Bottom of the lowest band, from local energies, in an orthorhombic lattice with space group Pcca

A particle in the infinite continuum has H = −∇² + V, where

V = C₁ − 2 C₂ + 0.8 C₃
C₁ = cos y
C₂ = cos x sin y sin z
C₃ = sin x sin 2z

The coordinates are the phases bᵢ·r of the cell's reciprocal basis, so ∇² = ∂x² + 1.5∂y² + 2∂z², with energies in units of ħ²b₁²/2m. Reciprocal vectors G = (h, j, l) have integer entries, and |G|² = h² + 1.5j² + 2l². Bound the least energy E₀, which is measured from V's mean.

Bounds are rounded outwards (lower ones down, upper ones up). Percentages come from the printed numbers.

Term by term V ≥ −(1×1 + 2×1 + 0.8×1) = −3.8, and subdividing the cell proves V ≥ v = −2.24. To improve on E₀ ≥ −2.24, write H = (∇ + ∇S)†·(∇ + ∇S) + ε, with S real and periodic. Here ε = V + ∇²S − |∇S|² is the local energy of exp(−S). The first term is nonnegative and annihilates exp(−S), so min ε ≤ E₀ ≤ max ε (Barta).

Build S from C₁, C₂ and C₃. Each symmetrized wave C below has −∇²C = tC, so its coefficient in ∇Cᵢ·∇Cⱼ is that in CᵢCⱼ times (tᵢ + tⱼ − t)/2.

wave | t | size at most
C₁ | 1.5 | 1
C₂ | 4.5 | 1
C₃ | 9 | 1
C₄ = cos 2x | 4 | 1
C₅ = cos 2y | 6 | 1
C₆ = sin 2x sin y cos z | 7.5 | 1
C₇ = cos 2z | 8 | 1
C₈ = cos x sin 2y sin z | 9 | 1
C₉ = cos 2x cos 2y | 10 | 1
C₁₀ = sin x cos y sin 2z | 10.5 | 1
C₁₁ = cos 2x cos 2z | 12 | 1
C₁₂ = cos 2y cos 2z | 14 | 1
C₁₃ = cos 2x cos 2y cos 2z | 18 | 1
C₁₄ = sin 2x sin y cos 3z | 23.5 | 1
C₁₅ = cos 4z | 32 | 1
C₁₆ = cos 2x cos 4z | 36 | 1

C₁² = 1/2 + (1/2) C₅, so |∇C₁|² = 3/4 − (3/4) C₅
C₁C₂ = (1/2) C₈, so ∇C₁·∇C₂ = −(3/4) C₈
C₁C₃ = C₁₀, so ∇C₁·∇C₃ = 0
C₂² = 1/8 + (1/8) C₄ − (1/8) C₅ − (1/8) C₇ − (1/8) C₉ − (1/8) C₁₁ + (1/8) C₁₂ + (1/8) C₁₃, so |∇C₂|² = 9/16 + (5/16) C₄ − (3/16) C₅ − (1/16) C₇ + (1/16) C₉ + (3/16) C₁₁ − (5/16) C₁₂ − (9/16) C₁₃
C₂C₃ = (1/4) C₆ − (1/4) C₁₄, so ∇C₂·∇C₃ = (3/4) C₆ + (5/4) C₁₄
C₃² = 1/4 − (1/4) C₄ − (1/4) C₁₅ + (1/4) C₁₆, so |∇C₃|² = 9/4 − (7/4) C₄ + (7/4) C₁₅ − (9/4) C₁₆

For S = s₁C₁ + s₂C₂ + s₃C₃, ε has mean −0.75 s₁² − 0.5625 s₂² − 2.25 s₃², and its terms include C₁ times 1 − 1.5 s₁, C₂ times −2 − 4.5 s₂ and C₃ times 0.8 − 9 s₃.

The coefficients 2/3, −4/9 and 4/45 would make ∇²S cancel V. Tuned for a term-by-term estimate, S = 0.28 C₁ − 0.44 C₂ + 0.089 C₃ gives
ε = −0.18552225 + 0.58 C₁ − 0.02 C₂ − 0.001 C₃ − 0.04663825 C₄ + 0.0951 C₅ + 0.05874 C₆ + 0.0121 C₇ − 0.1848 C₈ − 0.0121 C₉ − 0.0363 C₁₁ + 0.0605 C₁₂ + 0.1089 C₁₃ + 0.0979 C₁₄ − 0.01386175 C₁₅ + 0.01782225 C₁₆.
The waves add up to at most 1.3458 in size, so E₀ ≥ −1.532.

Tuned for the true minimum, S = 0.37 C₁ − 0.36 C₂ + 0.091 C₃ gives
ε = −0.19420725 + 0.445 C₁ − 0.38 C₂ − 0.019 C₃ − 0.02600825 C₄ + 0.126975 C₅ + 0.04914 C₆ + 0.0081 C₇ − 0.1998 C₈ − 0.0081 C₉ − 0.0243 C₁₁ + 0.0405 C₁₂ + 0.0729 C₁₃ + 0.0819 C₁₄ − 0.01449175 C₁₅ + 0.01863225 C₁₆.
At (0, π, π/2), ε ≈ −0.639, and subdivision proves −0.650 ≤ ε ≤ 0.59 everywhere.

Since min ε is concave in S, it can be maximized numerically, and then proved by subdivision. The listed waves join S in order of their terms' sizes in the last ε above. The shortfall is measured from the upper end of −0.39788 ≤ E₀ ≤ −0.39787, which Ritz's method and a Schur complement give in 450 fully symmetric functions (the ground state is positive, so it has that symmetry).

waves in S | rounded coefficients of C₁, C₂, C₃ | E₀ ≥ | relative shortfall | time
C₁, C₂ and C₃ | 0.36, −0.36, 0.091 | −0.649 | 63% | 79 ms
+ C₅, C₈ | 0.49, −0.38, 0.091 | −0.600 | 51% | 0.1 s
+ C₆, C₁₃, C₁₄ | 0.50, −0.41, 0.086 | −0.516 | 30% | 0.5 s
+ C₄, C₇, C₉, C₁₀, C₁₁, C₁₂, C₁₅, C₁₆ | 0.52, −0.42, 0.088 | −0.445 | 12% | 0.6 s
+ 16 more from the previous row's ε | 0.57, −0.43, 0.088 | −0.414 | 4.1% | 1.1 s

Second-order perturbation theory gives −1²×(1/2)/1.5 − 2²×(1/8)/4.5 − 0.8²×(1/4)/9 ≈ −0.4622, which is provably too low, by about 16% of |E₀|.

Scale V by λ, and compare the first row's bound and relative shortfall with those of the Schur complement on the 10 functions of least t, which lowers λV among the rest to a floor proved afresh for each λ. Barta's bounds use the unrounded coefficients.

λ | E₀ at most | floor of λV | rounded coefficients in S | Barta | Schur
0.25 | −0.0285389 | −0.56 | 0.14, −0.11, 0.023 | −0.0632 (121%) | −0.0285402 (0.0046%)
1 | −0.39787 | −2.24 | 0.36, −0.36, 0.091 | −0.649 (63%) | −0.39872 (0.21%)
4 | −3.56 | −8.95 | 0.73, −0.99, 0.28 | −4.65 (31%) | −3.85 (8.1%)
16 | −23.1 | −35.8 | 1.4, −2.3, 0.72 | −25.8 (12%) | −33.6 (45%)

Barta's bound is the higher only at λ = 16.